Exactly solvable pieces for the spin-1/2 Heisenberg model on the stacked anisotropic triangular lattice, J = (1, 1/4, 2/3)

Spins 1/2 sit on the infinite stacked anisotropic triangular lattice (identical layers directly above each other). Its 3D cell has one site (A), and A(0,1,0) is A shifted by (0,1,0) cells. Each cell's four bonds form three symmetry classes:
class 1, J₁ = 1: A–A(0,1,0), A–A(1,−1,0) (in a layer, making sheets)
class 2, J₂ = 1/4: A–A(1,0,0) (in a layer, making chains)
class 3, J₃ = 2/3: A–A(0,0,1) (between layers, making chains)
H = Σ J Sᵢ·Sⱼ counts each bond once, with ħ = 1. Bound the ground-state energy per site, e.

Decimal bounds are rounded outwards (lower ones down, upper ones up). Gaps and percentages come from the printed numbers.

Let cₖ be the mean of ⟨S·S⟩ over class k. The classes have 2, 1 and 1 bonds per site, so e = 2c₁ + (1/4)c₂ + (2/3)c₃. An operator inequality on a small piece, averaged over its symmetry copies, constrains c₁, c₂ and c₃ in any state. Minimizing e under such constraints gives a lower bound. A piece's sites are numbered as listed, and a sum of spins shares its letter with its quantum number.

Single bonds allow −3/4 ≤ c₁, c₂, c₃ ≤ 1/4, so e ≥ −35/16, with the optimum c = (−3/4, −3/4, −3/4).

Stars.
(a) On the four-arm star {A, A(0,1,0), A(0,−1,0), A(1,−1,0), A(−1,1,0)}, K = S₂+S₃+S₄+S₅ and T = S₁+K give S₁·K = (1/2)T(T+1) − (1/2)K(K+1) − 3/8, with minimum −3/2 at (K, T) = (2, 3/2) (next −1 at (1, 1/2), then 0 at (0, 1/2)). Its four bonds of class 1 give 4c₁ ≥ −3/2, which the last optimum's −3 violates.
(b) On the six-arm star {A, A(1,0,0), A(−1,0,0), A(0,1,0), A(0,−1,0), A(1,−1,0), A(−1,1,0)}, K = S₂+…+S₇ and T = S₁+K give S₁·K = (1/2)T(T+1) − (1/2)K(K+1) − 3/8, with minimum −2 at (K, T) = (3, 5/2) (next −3/2 at (2, 3/2), then −1 at (1, 1/2)). Its bonds 1–4, 1–5, 1–6, 1–7 (class 1) and 1–2, 1–3 (class 2) give 4c₁ + 2c₂ ≥ −2, which the last optimum's −9/2 violates.
(c) The six-arm star {A, A(0,1,0), A(0,−1,0), A(0,0,1), A(0,0,−1), A(1,−1,0), A(−1,1,0)} has the levels of (b). Its bonds 1–2, 1–3, 1–6, 1–7 (class 1) and 1–4, 1–5 (class 3) give 4c₁ + 2c₃ ≥ −2, which the last optimum's −9/2 violates.
By (a), (b) and (c), e = (1/24)(4c₁) + (1/8)(4c₁ + 2c₂) + (1/3)(4c₁ + 2c₃) ≥ −1/16 − 1/4 − 2/3 = −47/48, now at c = (−3/8, −1/4, −1/4).

Simplices.
(d) On the triangle {A, A(1,0,0), A(0,1,0)}, T = S₁+S₂+S₃ gives S₁·S₂ + S₁·S₃ + S₂·S₃ = (1/2)T(T+1) − 9/8, with minimum −3/4 at T = 1/2 (next 3/4 at 3/2). Its bonds 1–3, 2–3 (class 1) and 1–2 (class 2) give 2c₁ + c₂ ≥ −3/4, which the last optimum's −1 violates.
By (a), (c) and (d), e = (1/24)(4c₁) + (1/3)(4c₁ + 2c₃) + (1/4)(2c₁ + c₂) ≥ −1/16 − 2/3 − 3/16 = −11/12, now at c = (−3/8, 0, −1/4).

Complete multipartite pieces gain nothing, as c = (−3/8, 0, −1/4) still satisfies all 4 inequalities kept for these pieces, which aren't listed here.

Pieces with weighted inner bonds.
(e) On the bow tie {A, A(0,1,0), A(−1,1,0), A(0,−1,0), A(1,−1,0)}, K = S₂+S₃, L = S₄+S₅, M = K+L and T = S₁+M give 2S₁·M + S₄·S₅ + S₂·S₃ = T(T+1) − M(M+1) + (1/2)L(L+1) + (1/2)K(K+1) − 9/4, with minimum −5/2 at (K, L, M, T) = (0, 1, 1, 1/2) and (1, 1, 2, 3/2) (next −3/2 at (0, 0, 0, 1/2) and (1, 1, 1, 1/2)), up to swapping like groups of sites. Its bonds 1–2, 1–3, 1–4, 1–5 (class 1) and 2–3, 4–5 (class 2), counted with their weights, give 8c₁ + 2c₂ ≥ −5/2, which the last optimum's −3 violates.
(f) On the 7-site piece {A, A(0,0,1), A(0,0,−1), A(0,1,0), A(−1,1,0), A(0,−1,0), A(1,−1,0)}, K = S₄+S₅, L = S₆+S₇, M = S₂+S₃+K+L and T = S₁+M give 2S₁·M + S₆·S₇ + S₄·S₅ = T(T+1) − M(M+1) + (1/2)L(L+1) + (1/2)K(K+1) − 9/4, with minimum −7/2 at (K, L, M, T) = (0, 0, 1, 1/2), (0, 1, 2, 3/2) and (1, 1, 3, 5/2) (next −5/2 at (0, 1, 1, 1/2) and (1, 1, 2, 3/2)), up to swapping like groups of sites. Its bonds 1–4, 1–5, 1–6, 1–7 (class 1), 4–5, 6–7 (class 2) and 1–2, 1–3 (class 3), counted with their weights, give 8c₁ + 2c₂ + 4c₃ ≥ −7/2, which the last optimum's −4 violates.
By (c), (e) and (f), e = (1/4)(4c₁ + 2c₃) + (1/12)(8c₁ + 2c₂) + (1/24)(8c₁ + 2c₂ + 4c₃) ≥ −1/2 − 5/24 − 7/48 = −41/48, now at c = (−3/8, 1/4, −1/4).

Trial states give upper bounds.
Put A up, reversing with each step along the second or third axis. Then 2 of 2, 0 of 1 and 1 of 1 bonds are antiparallel, so c = (−1/4, 1/4, −1/4) and e ≤ −29/48 < −0.6041.
On each antiparallel bond, with i up and j down, now apply exp(−2iθ SˣᵢSʸⱼ), and write s = sin θ, u = cos θ. These gates commute, and a partner of spin S shortens a site's mean spin by u^(2S). Summing 2S over a site's partners gives m = 6. With g = uᵐ⁻¹, a gated bond's ⟨S·S⟩ is multiplied by gᵢgⱼ + s(gᵢ + gⱼ), and any other's by u^(2S) for each partner that its ends don't share:
  c₁ = −(1/4)u¹⁰ − (1/2)su⁵
  c₂ = (1/4)u⁸
  c₃ = −(1/4)u¹⁰ − (1/2)su⁵
At s = 0.19, c ≈ (−0.29467, 0.21581, −0.29467) and e ≤ −0.7318.

Each row keeps the pieces above it, except in the last column. Gaps run from the exact fractions above to the −0.7318 of the gated state, relative to its magnitude.
pieces added | inequalities kept for these pieces (the strongest for each left side) | e ≥ | gap | e ≥ from these and single bonds
single bonds | 6 | −2.1875 | 199% | −2.1875
stars | 18 | −0.9792 | 34% | −0.9792
simplices | 1 | −0.9167 | 25% | −1.4375
complete multipartite pieces | 4 | −0.9167 | 25% | −1.4584
pieces with weighted inner bonds | 47 | −0.8542 | 17% | −0.8542
The last column also rests on:
  4c₁ ≥ −2, from equal weights on the square {A, A(1,0,0), A(0,1,0), A(1,−1,0)} (opposite corners first)
  2c₂ + 2c₃ ≥ −2, from equal weights on the square {A, A(1,0,1), A(1,0,0), A(0,0,1)} (opposite corners first)
  2c₁ + 2c₃ ≥ −2, from equal weights on the square {A, A(0,1,1), A(0,1,0), A(0,0,1)} (opposite corners first)
  for simplices, e = (3/4)(−c₂) + (2/3)c₃ + (2c₁ + c₂) ≥ −3/16 − 1/2 − 3/4 = −23/16
  for complete multipartite pieces, e = (19/48)(4c₁) + (1/8)(2c₂ + 2c₃) + (5/24)(2c₁ + 2c₃) ≥ −19/24 − 1/4 − 5/12 = −35/24
  for pieces with weighted inner bonds, e = (1/4)(−c₂) + (1/12)(8c₁ + 2c₂) + (1/6)(8c₁ + 2c₂ + 4c₃) ≥ −1/16 − 5/24 − 7/12 = −41/48
Of the inequalities kept in all rows together, 61 aren't printed above, as no bound in the table needs them.

So −0.8542 ≤ e ≤ −0.7318. The gated state leaves slack 0.2320 in (c), 0.5743 in (e) and 0.3956 in (f). Multiplied by 1/4, 1/12 and 1/24, that is 47.4%, 39.1% and 13.5% of the gap of 0.1224. With e ≤ −0.7318, single bonds and the lettered inequalities force −0.375 ≤ c₁ ≤ −0.191; c₂ ≥ −0.240; −0.618 ≤ c₃ ≤ −0.066.